Sobolev's inequality for an ellipsoidal well

A particle in three dimensions has H = −∇² − λv (ħ²/2m = 1), with v = 1/(s + 1)⁶ and s² = x² + 4y² − yz + 9z². Enclose the coupling λ* above which it binds.

Bounds are rounded outwards (lower ones down, upper ones up). Their gap and ratio come from the rounded numbers as printed.

Sobolev's inequality ∫|∇ψ|² ≥ 3(π/2)^(4/3)‖ψ‖₆² and Hölder's exclude binding while λ(∫v^(3/2))^(2/3) ≤ 3(π/2)^(4/3). The form s² has the matrix [[1, 0, 0], [0, 4, −1/2], [0, −1/2, 9]], with determinant 143/4 and trace 14. As ∫s²v^(3/2) ds = 1/168, ∫v^(3/2) = 4π·(1/168)/√(143/4) = √143·π/3003, and λ* ≥ 3(63063π²/16)^(1/3) > 101.64.

For a trial function f(s), cut off far out, |∇s|² averages to a third of the trace. Here f = 1/(s + 1) has ∫s²f′² ds = 1/3 and ∫s²vf² ds = 1/105, so λ* ≤ (14/3)·(1/3)/(1/105) = 490/3 < 163.34.

So 101.64 ≤ λ* ≤ 163.34, a gap of 38% of the upper bound. The bounds' ratio is 1.61, of which a factor 1.42 is the arithmetic over the geometric mean of the matrix's eigenvalues.